A moment bootstrap for the Hubbard model on the pyrochlore lattice at n = 9/8

Spin-½ electrons move on an infinite three-dimensional lattice with sites A, B, C and D in each cell. Each cell's bonds, with the far end's cell offset in brackets, are A–B, A–C, A–D, B–C, B–D, C–D, B–A(1,0,0), C–A(0,1,0), D–A(0,0,1), B–D(1,0,−1), B–C(1,−1,0), C–D(0,1,−1). Each site has six bonds.

  H = −Σ_bonds t T_ij + Σ_sites U d_i,

with T_ij = Σ_σ (c†_iσ c_jσ + h.c.), n_i = n_i↑ + n_i↓ and d_i = n_i↑ n_i↓. Here t = 1 and U = 12. There are n = 9/8 electrons per site, or 9/2 per cell, and e is the ground-state energy per site. Which families of operators raise the lower bound on e most?

Bounds on e are rounded outwards (lower ones down, upper ones up). Gaps and percentages come from the rounded bounds.

For any operators O_a, the matrix ⟨O_a† O_b⟩ is positive semidefinite. The expectation values (moments) of a ground state averaged over the symmetries of H obey this. So the least energy of all symmetric moments that do, and that have the given density, is a lower bound, which a sum of squares certifies. Sites are named by position, so B100 is site B of cell (1,0,0). The equation of motion
  [c↑(A111), H] = −[c↑(B011) + c↑(C101) + c↑(D110) + c↑(B111) + c↑(C111) + c↑(D111)] + 12 n↓(A111) c↑(A111)
suggests which O to try.

Positive density matrices on single bonds, kept throughout, give e ≥ −2.0312. At that optimum the amplitudes g = ⟨c†_i↑ c_j↑⟩ around a site have Σg² = 6 × 0.398² ≈ 0.950, above Pauli's limit ⟨n↑⟩(1 − ⟨n↑⟩) = 0.563 × 0.437 ≈ 0.246. Operators are taken from windows: those of radius 0 to 2, counted in bonds, around the site A000 hold 1, 7 and 25 sites. Taking as O every c_i and c†_i in the largest window gives −0.1938. That optimum has Σg² = 6 × 0.146² ≈ 0.128. The site is empty, spin up, spin down or doubly occupied with probabilities 0.005, 0.4325, 0.4325 and 0.130, for which Cauchy–Schwarz allows 0.4325(√0.005 + √0.130)² ≈ 0.080, so no state has these moments. Adding b_iσ = (2n_i,−σ − 1)c_iσ gives 0.3144. With windows of radius 0, 1 and 2 this bound is −2.0312, 0.2459 and 0.3144.

Upper bounds come from trial states. Uncorrelated sites, filled at random so as to minimize just the on-site terms, have energy 1.5. A Hartree–Fock state in a doubled cell (local spins up to 0.47, a net spin of 0.20 per site, densities that differ by up to 0.23 on equivalent sites) gives e ≤ 0.8566. Separate rods holding 17/24 of the bonds, in matrix-product states of bond dimension 120, give e ≤ 0.8628. A gap is the distance from a lower bound to 0.8566, relative to the energy 1.5 − 0.8566 = 0.6434 gained over the uncorrelated sites.

Each round now tries every remaining family and keeps the best. One-site operators fill the window of radius 2, and the others that of radius 1, which has 12 bonds. Here a pair i, j is a bond; a triple i, j, k is any three connected sites; l is two bonds from i; ñ_i = n_i − 1; S is the spin. Adjoints and all spin components are included. The 4-site ρ is the density matrix of the sites A000 B000 C000 D000. A ground state also has ⟨[H, O]⟩ = 0, which is tried for number-conserving O of low degree whose equation needs no new moments. Each entry is the rise of the rounded lower bound, in percent of the distance 0.5422 from 0.3144 to the upper bound, and 0 stands for anything under 0.05.
family | new moments at first | round 1 | round 2 | round 3 | round 4 | round 5 | round 6
{n_i, n_i², S_i, c†_i c_j} | 122 | 2.1 | 2.2 | 0 | 0 | 0.1 | 0
{c_i c_i, c_i c_j} | 42 | 0.1 | 0 | 0 | 0 | 0.1 | 0
ñ_i c_j | 76 | 4.6 | 3.6 | 0.4 | 0.4 | 0.7 | kept
S_i c_j | 87 | 18.8 | kept | kept | kept | kept | kept
c†_i c_j c_j | 77 | 0.1 | 2.7 | 0.1 | 0.3 | 0.5 | 0.5
S_i S_j | 17 | 0.3 | 0 | 0 | 0 | 0 | 0
S_i b_j | 87 | 2.1 | 14.5 | kept | kept | kept | kept
c†_i c_j c_k | 501 | 0.7 | 5.1 | 0.5 | 0.4 | kept | kept
c†_i c_l | 24 | 0 | 0 | 0 | 0 | 0 | 0
c_i c_l | 16 | 0 | 0 | 0 | 0 | 0 | 0
ñ_i c_l | 86 | 0 | 0 | 0 | 0 | 0.1 | 0.2
S_i S_l | 12 | 0 | 0 | 0 | 0 | 0 | 0
4-site ρ | 69 | 6.9 | 5.0 | 1.3 | kept | kept | kept
⟨[H, O]⟩ = 0 | 0 | 0 | 0 | 0 | 0 | 0.2 | 0.3
Once S_i c_j is in, the gain from S_i b_j grows from 2.1% to 14.5%. Once S_i c_j is in, the gain from c†_i c_j c_k grows from 0.7% to 5.1%. Most of what c†_i c_j c_k offered in round 2 is also supplied by S_i b_j. Most of what 4-site ρ offered in round 2 is also supplied by S_i b_j.

In the ladder each row adds to those above it. The last columns are some uncertified means at one optimum. Sums and limits use their unrounded values.
added | moments | largest matrix | seconds for this solve alone | lower bound | gap | d_i | T_ij | S_i·S_j | Σg² | its Cauchy–Schwarz limit
bonds only | 10 | 4 | <0.1 | −2.0312 | 449% | 0.229 | 1.592 | −0.407 | 0.950 | 0.214
c_i | 23 | 25 | <0.1 | −0.1938 | 163% | 0.130 | 0.583 | −0.555 | 0.128 | 0.080
b_i | 52 | 50 | <0.1 | 0.3144 | 84% | 0.146 | 0.479 | −0.506 | 0.086 | 0.115
S_i c_j | 139 | 74 | 0.3 | 0.4164 | 68% | 0.142 | 0.427 | −0.089 | 0.068 | 0.107
S_i b_j | 257 | 98 | 0.8 | 0.4948 | 56% | 0.145 | 0.414 | −0.081 | 0.064 | 0.113
4-site ρ | 315 | 98 | 0.9 | 0.5017 | 55% | 0.145 | 0.411 | −0.075 | 0.063 | 0.113
c†_i c_j c_k | 966 | 200 | 11 | 0.5041 | 55% | 0.144 | 0.409 | −0.070 | 0.063 | 0.112
ñ_i c_j | 1081 | 224 | 13 | 0.5080 | 54% | 0.144 | 0.406 | −0.070 | 0.062 | 0.112
c†_i c_j c_j | 1206 | 248 | 16 | 0.5108 | 54% | 0.144 | 0.406 | −0.073 | 0.062 | 0.112
all the others at once | 1532 | 266 | 27 | 0.5136 | 53% | 0.147 | 0.416 | −0.078 | 0.065 | 0.117
A spin with six neighbours has Σ_j S_i·S_j ≥ −2. In the row 'b_i', a site holds a spin with probability 0.833, which allows −1.666, yet the sum is −3.033. The later rows respect this to 0.01.

From the bound 0.5108 after round 6, leaving out S_i c_j costs 0.0436; b_i costs 0.0373; c_i costs 0.0350; S_i b_j costs 0.0340; c†_i c_j c_k costs 0.0056; 4-site ρ costs 0.0048; ñ_i c_j costs 0.0039; c†_i c_j c_j costs 0.0028.

The gap 0.3430 of the best bound splits among the terms of H by the difference of their uncertified means:
term | coefficient per site | mean in the bound | in the best trial state | part of the gap
d_i | 12 | 0.1468 | 0.1382 | −0.103
T_ij | −3 | 0.4159 | 0.2672 | 0.446

Result: 0.5136 ≤ e ≤ 0.8566, a gap of 53%.